A donor with 55 nuclei, in a field

An electron spin 1/2 has H = 300 Sᶻ + Σ A S·I (model values, MHz) with 1 × ⁷⁵As (I = 3/2, A = 60), 6 × ²⁹Si (I = 1/2, A = 20), 24 × ²⁹Si (I = 1/2, A = 8) and 24 × ²⁹Si (I = 1/2, A = 4). Bound the lowest energy E at M = Sᶻ + Σ Iᶻ = −17, 0 and 20.

Bounds are rounded outwards (lower ones down, upper ones up), and the pieces' minima and the coefficients in Hψ/ψ are rounded down. Gains and percentages come from the printed bounds.

A star of bonds has no sign problem, so by Perron–Frobenius each group's total spin K is maximal in the lowest state, K = (3/2, 3, 12, 12). Give each a piece A S·K + βSᶻ − μm, with m = Sᶻ + Kᶻ. These sum to H − μM if Σβ = 300 + 3μ, and then E ≥ μM + the sum of their minima. Their lower Breit–Rabi levels are −A/4 − μm − ½√(A²(K+½)² + 2Aβm + β²), or AK/2 ± β/2 − μm in the stretched states m = ±(K+½). With μ = 0, β = (209, 77, 10, 4) gives E ≥ −159.189 − 73.061 − 56.636 − 27.852 = −316.738 at every M.

Barta's bound is E ≥ min Hψ/ψ for any ψ > 0, with the off-diagonal elements made negative. View a group as 2K qubits with n up, and take ψ = Π zⁿ. To the diagonal energy, flip-flops add −Σ|A|z(2K − n)/2 with the electron up, and −Σ|A|n/(2z) with it down.

M = −17. The basis state Sᶻ = −1/2, Kᶻ = (3/2, 3, −9, −12) gives E ≤ −(300 + 60×3/2 + 20×3 − 8×9 − 4×12)/2 = −165. With μ = −5.2 the minima are:
  A = 60, β = 35, at m = 1: −15 + 5.2 − ½√(120² + 4200 + 35²) ≥ −80.201
  A = 20, β = 50.4, at m = 1/2: −5 + 2.6 − ½√(70² + 1008 + 50.4²) ≥ −48.357
  A = 8, β = 135, at m = −17/2: −2 − 44.2 − ½√(100² − 18360 + 135²) ≥ −95.862
  A = 4, β = 64, at m = −23/2: −1 − 59.8 − ½√(50² − 5888 + 64²) ≥ −74.105
So E ≥ −80.201 − 48.357 − 95.862 − 74.105 + 88.4 = −210.125. With z = (1.6, 1.6, 0.55, 0.22), Hψ/ψ is at least:
  electron up, Σn = 11: −300.36 + 78n₁ + 26n₂ + 6.2n₃ + 2.44n₄, least at (0, 0, 0, 11): −273.52
  electron down, Σn = 12: −3 − 48.75n₁ − 16.25n₂ − 11.273n₃ − 11.091n₄, least at (3, 6, 3, 0): −280.569
So E ≥ −280.569 by Barta. Diagonalizing 448 states certifies [−186.63, −186.62], with ⟨Kᶻ⟩ ≈ (1.13, 1.54, −7.83, −11.45).

M = 0. The basis state Sᶻ = −1/2, Kᶻ = (3/2, 3, 8, −12) gives E ≤ −(300 + 60×3/2 + 20×3 + 8×8 − 4×12)/2 = −233. With μ = −2.6 the minima are:
  A = 60, β = 81.2, at m = 1: −15 + 2.6 − ½√(120² + 9744 + 81.2²) ≥ −100.061
  A = 20, β = 22, at m = 5/2: −5 + 6.5 − ½√(70² + 2200 + 22²) ≥ −42.044
  A = 8, β = 105, at m = 7/2: −2 + 9.1 − ½√(100² + 5880 + 105²) ≥ −74.914
  A = 4, β = 84, at m = −15/2: −1 − 19.5 − ½√(50² − 5040 + 84²) ≥ −54.101
So E ≥ −100.061 − 42.044 − 74.914 − 54.101 = −271.12. With z = (1.8, 1.8, 1.8, 1), Hψ/ψ is at least:
  electron up, Σn = 28: −487.8 + 84n₁ + 28n₂ + 11.2n₃ + 4n₄, least at (0, 0, 4, 24): −347
  electron down, Σn = 29: −3 − 46.667n₁ − 15.556n₂ − 6.223n₃ − 4n₄, least at (3, 6, 20, 0): −360.797
So E ≥ −360.797 by Barta. Diagonalizing 1292 states certifies [−247.62, −247.61], with ⟨Kᶻ⟩ ≈ (1.36, 2.61, 6.20, −9.72).

M = 20. The basis state Sᶻ = −1/2, Kᶻ = (3/2, 3, 12, 4) gives E ≤ −(300 + 60×3/2 + 20×3 + 8×12 + 4×4)/2 = −281. With μ = −1.3 the minima are:
  A = 60, β = 142.1, at m = 1: −15 + 1.3 − ½√(120² + 17052 + 142.1²) ≥ −127.328
  A = 20, β = 45, at m = 5/2: −5 + 3.25 − ½√(70² + 4500 + 45²) ≥ −55.194
  A = 8, β = 45, at m = 19/2: −2 + 12.35 − ½√(100² + 6840 + 45²) ≥ −58.325
  A = 4, β = 64, at m = 13/2: −1 + 8.45 − ½√(50² + 3328 + 64²) ≥ −42.360
So E ≥ −127.328 − 55.194 − 58.325 − 42.360 − 26 = −309.207. With z = (2.95, 3.66, 10.7, 22.3), Hψ/ψ is at least:
  electron up, Σn = 48: −2579.7 + 118.5n₁ + 46.6n₂ + 46.8n₃ + 46.6n₄, least at (0, 6, 18, 24): −339.3
  electron down, Σn = 49: −3 − 40.17n₁ − 12.733n₂ − 4.374n₃ − 2.09n₄, least at (3, 6, 24, 16): −338.324
So E ≥ −339.3 by Barta. Diagonalizing 280 states certifies [−290.168, −290.167], with ⟨Kᶻ⟩ ≈ (1.46, 2.92, 11.30, 4.80).

Each bound's distance from the upper end of E's enclosure, relative to that end's gain below the basis state. The last two bounds optimize a log ψ that is quadratic in the n's:
M | gain | pieces | Barta | quadratic, lower | quadratic, upper
−17 | 21.62 | 109% | 435% | −192.44 (27%) | −186.40 (1.0%)
0 | 14.61 | 161% | 775% | −253.98 (44%) | −247.45 (1.1%)
20 | 9.167 | 208% | 536% | −294.79 (50%) | −290.091 (0.83%)